Quantum bond vibrations in a C₁₈H₁₆ skeleton with one six-membered ring and one eight-membered ring

In a Su–Schrieffer–Heeger model without Coulomb terms, 18 π electrons in all, each of spin ½, move on 18 carbon atoms, bonded along 1–2–3–4–5–6–7–8–9–10–11–12–7, 10–18–17–16–15–14–13–11. The one-electron matrix h has −t on each of the 19 bonds, and each t is the coordinate of its own untruncated oscillator, with the potential (t − 1)²/κ and the quantum ω. In units of an unstrained bond's hopping, κ = 0.8 and ω = 0.05. Enclose the ground energy E, counted from the free oscillators' zero-point energy.

Bounds are rounded outwards (lower ones down, upper ones up), and both terms of a bond's energy are rounded so as to lower it. The tables' gaps come from the printed numbers.

At t = 1, det(x + h) = x¹⁸ − 19x¹⁶ + 148x¹⁴ − 614x¹² + 1470x¹⁰ − 2048x⁸ + 1580x⁶ − 588x⁴ + 72x² − 1. The occupied Hückel levels are −2.331, −1.926, −1.742, −1.534, −1.467, −1.116, −0.931, −0.434, −0.126, which before rounding give −23.215. A Lewis structure that doubles 1–2, 3–4, 5–6, 7–12, 8–9, 10–18, 11–13, 14–15, 16–17, at t = 1.8, gives E ≤ −9·2.8 = −25.2.

At any geometry the electrons' energy is at least −tr|X|, with X = h − μ, and tr|X| ≤ tr(A + XA⁻¹X)/2 for every matrix A > 0. That is quadratic in the t's, so H lies above a set of softened harmonic oscillators. For μ = 0 and a diagonal A, each atom adds −A/2. A bond gains −ct², with c the mean of 1/A on its two atoms, and its ground energy is −c/(1 − κc) + (ω/2)(√(1 − κc) − 1).
A = 2.3, as in McClelland's bound, gives E ≥ −18·1.15 − 19(0.6667 + 0.0049) = −33.4604. Better, take A = 1.7 on the one atom with one bond, 2.2 on the 14 atoms with two bonds and 2.6 on the three atoms with three bonds:
one bond of type 1–2: c = 195/374, 1 − κc = 109/187, energy −0.8945 − 0.006
ten bonds of type 2–2: c = 5/11, 1 − κc = 7/11, energy −0.7143 − 0.0051
seven bonds of type 2–3: c = 60/143, 1 − κc = 95/143, energy −0.6316 − 0.0047
one bond of type 3–3: c = 5/13, 1 − κc = 9/13, energy −0.5556 − 0.0042
So E ≥ −(1·1.7 + 14·2.2 + 3·2.6)/2 − 1·0.9005 − 10·0.7194 − 7·0.6363 − 1·0.5598 = −33.2584.

From above, relaxing the bonds to t = 1 + κp, with p the bond order, moves the levels to −3.40, −2.85, −2.63, −2.28, −2.17, −1.71, −1.44, −0.87, −0.51, at an elastic cost of 6.323. From the unrounded levels, that determinant gives E ≤ −29.388, and mixing in states with one phonon and one electron–hole pair gives E ≤ −29.420 (40 ms). The unrounded levels' HOMO–LUMO gap goes from 0.252 to 1.018. The tables give upper minus lower bound relative to the upper bound's gain over Hückel, here 6.205. The choice A = |X|, with μ at the Fermi level, makes the inequality exact at one geometry. At the relaxed one its diagonal is 1.60, 2.10, 1.92, 1.98, 1.97, 1.91, 2.30, 1.95, 2.00, 2.22, 2.26, 1.92, 1.90, 1.96, 1.93, 1.94, 1.95, 1.91. The first two rows are worked above, and each later bound is a separate certificate with a full matrix A.
A | E ≥ | gap
a number | −33.4604 | 65%
by number of bonds | −33.2584 | 62%
|X| with every t ≈ 1.49 | no bound: the oscillators are unstable | undefined
|X| at the relaxed geometry | −29.554 | 2.2%
optimized (10 ms) | −29.552 | 2.1%

At the relaxed geometry the comparison potential touches the true one and is convex, so for classical nuclei that geometry is the global minimum (to 10⁻⁶ in energy). The optimized A leaves frequencies of 0.37 to 0.83 times ω. Against the determinant it loses 0.164, 0.85% of that in the potential's minimum and 99.15% in zero-point energy, while the phonon admixture gains 0.032. Uncertified:
bonds | Hückel p | relaxed t | mean t in the lower bound
1–2 | 0.86 | 1.74 | 1.73
2–3 | 0.50 | 1.31 | 1.31
3–4, 5–6 | 0.75 | 1.68 | 1.67
4–5 | 0.53 | 1.33 | 1.34
6–7 | 0.48 | 1.30 | 1.31
7–8 | 0.60 | 1.50 | 1.49
7–12 | 0.54 | 1.47 | 1.46
8–9 | 0.65 | 1.52 | 1.53
9–10 | 0.63 | 1.52 | 1.51
10–11 | 0.53 | 1.45 | 1.44
10–18 | 0.40 | 1.26 | 1.27
11–12 | 0.68 | 1.55 | 1.54
11–13 | 0.37 | 1.24 | 1.25
13–14 | 0.82 | 1.71 | 1.69
14–15 | 0.45 | 1.28 | 1.29
15–16 | 0.79 | 1.70 | 1.68
16–17 | 0.46 | 1.28 | 1.30
17–18 | 0.80 | 1.71 | 1.69

one change | range of relaxed t | E ≥, relaxed A | E ≥, optimized A | E ≤ | gap
ω = 0.03 | as above | −29.488 | −29.487 | −29.407 | 1.3%
ω = 0.3 | as above | −30.379 | −30.330 | −29.559 | 12%
ω = 0.5 | as above | −31.039 | −30.908 | −29.652 | 20%
ω = 1 | as above | −32.689 | −32.232 | −29.839 | 36%
κ = 0.1 | 1.04 to 1.09 | −24.004 | −24.004 | −23.975 | 3.8%
κ = 0.2 | 1.07 to 1.18 | −24.791 | −24.791 | −24.739 | 3.4%
κ = 0.3 | 1.10 to 1.27 | −25.579 | −25.578 | −25.508 | 3.1%
κ = 1.2 | 1.33 to 2.13 | −32.785 | −32.783 | −32.619 | 1.7%
κ = 1.5 | 1.39 to 2.43 | −35.236 | −35.235 | −35.052 | 1.5%